Bottom of the lowest band, from local energies, in a monoclinic lattice with space group P2

A particle in the infinite continuum has H = −∇² + V, where

V = 0.1 C₁ + 0.1 C₂ + 0.1 C₃ − 0.1 C₄
C₁ = cos x
C₂ = sin y
C₃ = cos z
C₄ = cos x cos y

The coordinates are the phases bᵢ·r of the cell's reciprocal basis, so ∇² = ∂x² + 0.5∂x∂z + 1.25∂y² + 1.5∂z², with energies in units of ħ²b₁²/2m. Reciprocal vectors G = (h, j, l) have integer entries, and |G|² = h² + 0.5hl + 1.25j² + 1.5l². Bound the least energy E₀, which is measured from V's mean.

Bounds are rounded outwards (lower ones down, upper ones up). Percentages come from the printed numbers.

Term by term V ≥ −(0.1×1 + 0.1×1 + 0.1×1 + 0.1×1) = −0.4, and subdividing the cell proves V ≥ v = −0.342. To improve on E₀ ≥ −0.342, write H = (∇ + ∇S)†·(∇ + ∇S) + ε, with S real and periodic. Here ε = V + ∇²S − |∇S|² is the local energy of exp(−S). The first term is nonnegative and annihilates exp(−S), so min ε ≤ E₀ ≤ max ε (Barta).

Build S from C₁, C₂, C₃ and C₄. Each symmetrized wave C below has −∇²C = tC, so its coefficient in ∇Cᵢ·∇Cⱼ is that in CᵢCⱼ times (tᵢ + tⱼ − t)/2.

wave | t | size at most
C₁ | 1 | 1
C₂ | 1.25 | 1
C₃ | 1.5 | 1
C₄ | 2.25 | 1
C₅ = cos y | 1.25 | 1
C₆ = cos(x − z) | 2 | 1
C₇ = cos x sin y | 2.25 | 1
C₈ = sin y cos z | 2.75 | 1
C₉ = cos(x + z) | 3 | 1
C₁₀ = cos(x − z) cos y | 3.25 | 1
C₁₁ = cos 2x | 4 | 1
C₁₂ = cos(x + z) cos y | 4.25 | 1
C₁₃ = cos 2y | 5 | 1
C₁₄ = cos 2x cos y | 5.25 | 1
C₁₅ = cos x sin 2y | 6 | 1
C₁₆ = cos 2z | 6 | 1
C₁₇ = cos 2x cos 2y | 9 | 1

C₁² = 1/2 + (1/2) C₁₁, so |∇C₁|² = 1/2 − (1/2) C₁₁
C₁C₂ = C₇, so ∇C₁·∇C₂ = 0
C₁C₃ = (1/2) C₆ + (1/2) C₉, so ∇C₁·∇C₃ = (1/8) C₆ − (1/8) C₉
C₁C₄ = (1/2) C₅ + (1/2) C₁₄, so ∇C₁·∇C₄ = (1/2) C₅ − (1/2) C₁₄
C₂² = 1/2 − (1/2) C₁₃, so |∇C₂|² = 5/8 + (5/8) C₁₃
C₂C₃ = C₈, so ∇C₂·∇C₃ = 0
C₂C₄ = (1/2) C₁₅, so ∇C₂·∇C₄ = −(5/8) C₁₅
C₃² = 1/2 + (1/2) C₁₆, so |∇C₃|² = 3/4 − (3/4) C₁₆
C₃C₄ = (1/2) C₁₀ + (1/2) C₁₂, so ∇C₃·∇C₄ = (1/8) C₁₀ − (1/8) C₁₂
C₄² = 1/4 + (1/4) C₁₁ + (1/4) C₁₃ + (1/4) C₁₇, so |∇C₄|² = 9/16 + (1/16) C₁₁ − (1/16) C₁₃ − (9/16) C₁₇

For S = s₁C₁ + s₂C₂ + s₃C₃ + s₄C₄, ε has mean −0.5 s₁² − 0.625 s₂² − 0.75 s₃² − 0.5625 s₄², and its terms include C₁ times 0.1 − s₁, C₂ times 0.1 − 1.25 s₂, C₃ times 0.1 − 1.5 s₃ and C₄ times −0.1 − 2.25 s₄.

The coefficients 0.1, 0.08, 1/15 and −2/45 would make ∇²S cancel V. Tuned for a term-by-term estimate, S = 0.1 C₁ + 0.08 C₂ + 0.067 C₃ − 0.044 C₄ gives
ε = −0.01345575 − 0.0005 C₃ − 0.001 C₄ + 0.0044 C₅ − 0.001675 C₆ + 0.001675 C₉ + 0.000737 C₁₀ + 0.004879 C₁₁ − 0.000737 C₁₂ − 0.003879 C₁₃ − 0.0044 C₁₄ − 0.0044 C₁₅ + 0.00336675 C₁₆ + 0.001089 C₁₇.
The waves add up to at most 0.03274 in size, so E₀ ≥ −0.0462.

Tuned for the true minimum, S = 0.086 C₁ + 0.075 C₂ + 0.065 C₃ − 0.046 C₄ gives
ε = −0.011572625 + 0.014 C₁ + 0.00625 C₂ + 0.0025 C₃ + 0.0035 C₄ + 0.003956 C₅ − 0.0013975 C₆ + 0.0013975 C₉ + 0.0007475 C₁₀ + 0.00356575 C₁₁ − 0.0007475 C₁₂ − 0.003383375 C₁₃ − 0.003956 C₁₄ − 0.0043125 C₁₅ + 0.00316875 C₁₆ + 0.00119025 C₁₇.
At (π/2, π, π/2), ε ≈ −0.0351, and subdivision proves −0.0371 ≤ ε ≤ 0.021 everywhere.

Since min ε is concave in S, it can be maximized numerically, and then proved by subdivision. The listed waves join S in order of their terms' sizes in the last ε above. The shortfall is measured from the upper end of −0.013418 ≤ E₀ ≤ −0.013417, which Ritz's method and a Schur complement give in 509 fully symmetric functions (the ground state is positive, so it has that symmetry).

waves in S | rounded coefficients of C₁, C₂, C₃, C₄ | E₀ ≥ | relative shortfall | time
C₁, C₂, C₃ and C₄ | 0.086, 0.076, 0.064, −0.046 | −0.0370 | 176% | 0.1 s
+ C₅, C₁₅ | 0.095, 0.078, 0.065, −0.043 | −0.0289 | 115% | 0.1 s
+ C₁₁, C₁₃, C₁₄ | 0.10, 0.080, 0.065, −0.044 | −0.0202 | 51% | 0.1 s
+ C₆, C₇, C₈, C₉, C₁₀, C₁₂, C₁₆, C₁₇ | 0.100, 0.080, 0.067, −0.044 | −0.01438 | 7.2% | 0.2 s
+ 17 more from the previous row's ε | 0.100, 0.079, 0.067, −0.044 | −0.01390 | 3.6% | 0.9 s

Add one wave to C₁, C₂, C₃ and C₄ and optimize again, for six of the 13 others. C₅ with a rounded coefficient of 0.0077 gives E₀ ≥ −0.0291 (removing 33% of the shortfall), C₁₁ with 0.0026 gives −0.0290 (34%), C₁₃ with −0.0016 gives −0.0308 (26%), C₁₄ with −0.0018 gives −0.0291 (33%) and C₁₆ with 0.00079 gives −0.0329 (17%). C₁₅ removes little or nothing.

Second-order perturbation theory gives −0.1²×(1/2)/1 − 0.1²×(1/2)/1.25 − 0.1²×(1/2)/1.5 − 0.1²×(1/4)/2.25 ≈ −0.0134444, which is provably too low, by about 0.20% of |E₀|.